4 + 10 unequal charges on the sphere S² with the Coulomb repulsion 1/r

14 classical particles lie on the unit sphere in ℝ³: 4 of kind A with charge q = 1 and 10 of kind B with charge q = 4. A pair at chord distance r has the energy qq′ times 1/r. Enclose the lowest total energy E₀.

Bounds are rounded outwards (lower ones down, upper ones up). Unless stated otherwise, gaps come from the printed bounds, and shares of the gap are rounded so that they add up.

With t = x·y = 1 − r²/2, two unit charges have f(t) = 1/(2 − 2t)^(1/2). The zonal polynomials of S² are P₁ = t, P₂ = (3t² − 1)/2, P₃ = (5t³ − 3t)/2, P₄ = (35t⁴ − 30t² + 3)/8, … By the addition theorem, Σ_ij z_i z_j P_k(t_ij) ≥ 0 for any weights z.

First take z = q. Then any h = Σ c_k P_k ≤ f with c₁, c₂, … ≥ 0 gives E₀ ≥ [1936c₀ − 164h(1)]/2, as Σq = 44 and Σq² = 164. That is the Delsarte–Yudin problem for M = 484/41 ≈ 11.805 equal particles. If their low multipoles vanished, a particle's partners would have Σ t^j = M⟨t^j⟩ − 1, with the uniform average ⟨t^j⟩, that is −1, 2.935, −1, 1.361, −1, … The best h of degree m touches f at the nodes t of their Gauss or Radau rule, with weights w, and proves 82 Σ w f. The table uses the unrounded t and w.
m | t (w) | f(t) | lower bound
1 | −0.093 (10.8) | 0.6765 | 599.3
2 | −1 (2.62), 0.197 (8.19) | 0.5000, 0.7893 | 637.2
3 | −0.642 (5.03), 0.386 (5.78) | 0.5518, 0.9024 | 654.95
4 | −1 (0.97), −0.454 (4.88), 0.441 (4.96) | 0.5000, 0.5864, 0.9454 | 658.58

A single h touches f at the same t for all pairs, whatever their charges. Instead give pairs of the kinds a and b their own h_ab = c_ab + Σ G_k[a, b] P_k ≤ f. If the matrices G_k are positive semidefinite, each multipole term T_k = ½ Σ_ij q_i q_j G_k[a_i, a_j] P_k(t_ij) is nonnegative, and E is a constant plus Σ_pairs qq′(f − h_ab) + Σ T_k. A certificate of degree 4, checked in interval arithmetic, is
h_AA = 0.844509 + 0.65348 P₁ + 0.45342 P₂ + 0.30216 P₃ + 0.15771 P₄
h_AB = 0.847669 + 0.58064 P₁ + 0.35064 P₂ + 0.18243 P₃ + 0.06476 P₄
h_BB = 0.828569 + 0.51592 P₁ + 0.27116 P₂ + 0.11041 P₃ + 0.0266 P₄
The G_k pass an exact positivity test, with determinants 5.9×10⁻⁷, 9.6×10⁻⁷, 8.1×10⁻⁵, 1.2×10⁻⁶. The constant is qq′c_ab for each pair, less ½q² Σ_k G_k[a, a] for each particle:
E₀ ≥ 6 × 0.844509 + 160 × 0.847669 + 720 × 0.828569 − 2 × 1.56677 − 80 × 0.92409 = 660.203034.

Semidefinite programs give the best certificates. The middle columns are the dual optimum's nearest shell with at least 0.05 partners, as t (partners), and are uncertified.
degree | A around A | A around B | B around B | lower bound | seconds
1 | 0.04 (3) | −0.031 (4) | −0.107 (9) | 599.5 | 0.05
2 | 0.386 (3) | 0.287 (2.92) | 0.174 (6.87) | 637.6 | 0.07
4 | 0.743 (2.19) | 0.592 (1.48) | 0.393 (4.42) | 660.21 | 0.1
5 | 0.817 (0.72) | 0.626 (1.5) | 0.391 (4.38) | 660.956 | 0.2
6 | 0.817 (0.58) | 0.628 (1.52) | 0.39 (4.37) | 660.965 | 0.2
10 | 0.12 (0.73) | 0.639 (1.57) | 0.4 (4.11) | 661.284 | 0.3
18 | 0.121 (0.65) | 0.639 (1.57) | 0.4 (4.11) | 661.284 | 0.6

The best of 800 numerical descents (point group C2v) has its nearest pairs in these ranges (up to four in a row).
pairs | t (partners) | energy of all such pairs
A around A | 0.16 (2), 0.1 (0.5), −0.91 (0.5) | 4.3418
A around B | 0.7 to 0.63 (1.2), 0.56 (0.4), −0.17 to −0.2 (0.6), −0.33 (0.2) | 131.7272
B around B | 0.44 to 0.39 (3.8), 0.3 (0.2), −0.03 (0.4), −0.19 (0.8) | 525.5253
So 661.284 ≤ E₀ ≤ 661.595. Relative to the correlation energy (the 224.4 saved over random positions), the gap is 1.3% with a single h of degree 4, and with matrices 28% at degree 1, 11% at 2, 0.62% at 4, 0.28% at 5, 0.28% at 6, 0.14% at 10 and 0.14% at 18.

From unrounded values, the last gap comes from f − h on AB pairs (29%), f − h on BB pairs (20%), T₇ (10%), T₅ (10%) and other terms, each no larger (31% in all). In the degree-18 certificate, the top eigenvectors of G₁, G₂, …, times the charges, weight a B 3.44, 2.89, 2.21, 1.44, 0.63, −0.16, −0.92, −1.63 times as much as an A, against the charge ratio 4.